Bose–Bose mixture on the body-centred cubic lattice at filling 1/2 + 1/2

Each site of the infinite body-centred cubic lattice holds any number of bosons a and b, with n = n_a + n_b. A site has 8 neighbours.
H = −Σ_⟨ij⟩ K_ij + Σ u_i, with K_ij = a_i†a_j + ¼b_i†b_j + h.c. and u = (5/2)n_a(n_a − 1) + (5/2)n_b(n_b − 1) + (5/4)n_a n_b.
Bound e, the lowest energy per site at mean density ⟨n_a⟩ = 1/2 and ⟨n_b⟩ = 1/2.

Bounds are rounded outwards (lower ones down, upper ones up), and the tail's coefficients down. Gaps come from the printed numbers.

Anderson's bound writes H as a sum of overlapping cluster Hamiltonians h, each at least its lowest level. A chemical potential handles the density: replacing u by v = u + 5.1n_a shifts e by 2.55. Each h conserves N = Σ n, so small N can be diagonalized (levels at or near the minimum are rounded down, to certified floors). For the tail of large N, h is bounded by a sum of one-site floors, since K_ij ≤ κ_i + κ_j with κ = n_a + ¼n_b, and minimizing over the composition gives u ≥ (25/16)n² − (5/2)n. Of the coefficients of n_a and n_b, the lower is used for n.
A bond has h = −K₁₂ + (1/8)(v₁ + v₂). On |a, b⟩, |ab, 0⟩ (symmetrized) it is [0.6375, −5/4; −5/4, 0.79375]. For N = 0…5 the lowest levels, with their (N_a, N_b), are 0, −0.363 (1, 0), −0.5369 (1, 1), −0.534 (2, 1), −0.404 (2, 2), −0.025 (3, 2). For whole n the floor is 0.19531n² − 0.675n ≥ 0.6n − 2.06721 on each end, so h ≥ 0.6N − 4.13442, which is at least −0.5345 from N = 6 on. So e ≥ −2.55 + 4 × (−0.5369) ≥ −4.698.

Trial states bound e from above. The best Gutzwiller product of one-site states that was found has probabilities P(0), P(1), … ≈ 0.288, 0.467, 0.206, 0.036, 0.003, <0.001, … with |⟨a⟩| = 0.70 and |⟨b⟩| = 0.65. From its unrounded amplitudes, on-site energy 0.83 and hopping −4.732 give e ≤ −3.902. Products of clusters of 2 sites, holding 1/8 of the bonds, give −3.905.

In the table, a cluster's bonds first have equal weights within a class, each with its share of its ends. Then each u, n_a, n_b and bond gets its own weight. The chemical potential is optimized for every entry. Sectors up to the listed N are certified one by one, on symmetric states, which hold the lowest level by Perron–Frobenius. Gaps from the reweighted bounds to −3.905 are relative to T = 4.73, the size of the hopping energy in the cluster product.
clusters | sites | N ≤ | states in the largest sector | e ≥ (equal) | e ≥ (reweighted) | gap | seconds
bonds | 2 | 18 | 50 | −4.698 | −4.698 | 17% | 0.5
pairs of adjacent bonds | 3 | 10 | 225 | −4.336 | −4.334 | 9.1% | 0.6
4-rings | 4, 4 | 12 | 952 | −4.280 | −4.280 | 7.9% | 4

For the 4-rings, leaving the weights of n, of u or of the bonds unoptimized gives −4.280, −4.280 or −4.280. With all weights free, also making equivalent sites agree on every P(n) up to n = 4 adds nothing visible. Thus −4.280 ≤ e ≤ −3.905.

With the hopping scaled by s, using reweighted pairs of adjacent bonds:
s | e ≥ | Gutzwiller e ≤
1/4 | −0.782 | −0.556
1/2 | −1.926 | −1.601
3/4 | −3.120 | −2.732
5/4 | −5.558 | −5.094
3/2 | −6.790 | −6.300
2 | −9.264 | −8.737
As e is concave in s, the true hopping energy at s = 1 is at least (−9.264 + 3.905)/1 = −5.359 and at most (−3.905 + 0.782)/0.75 = −4.164.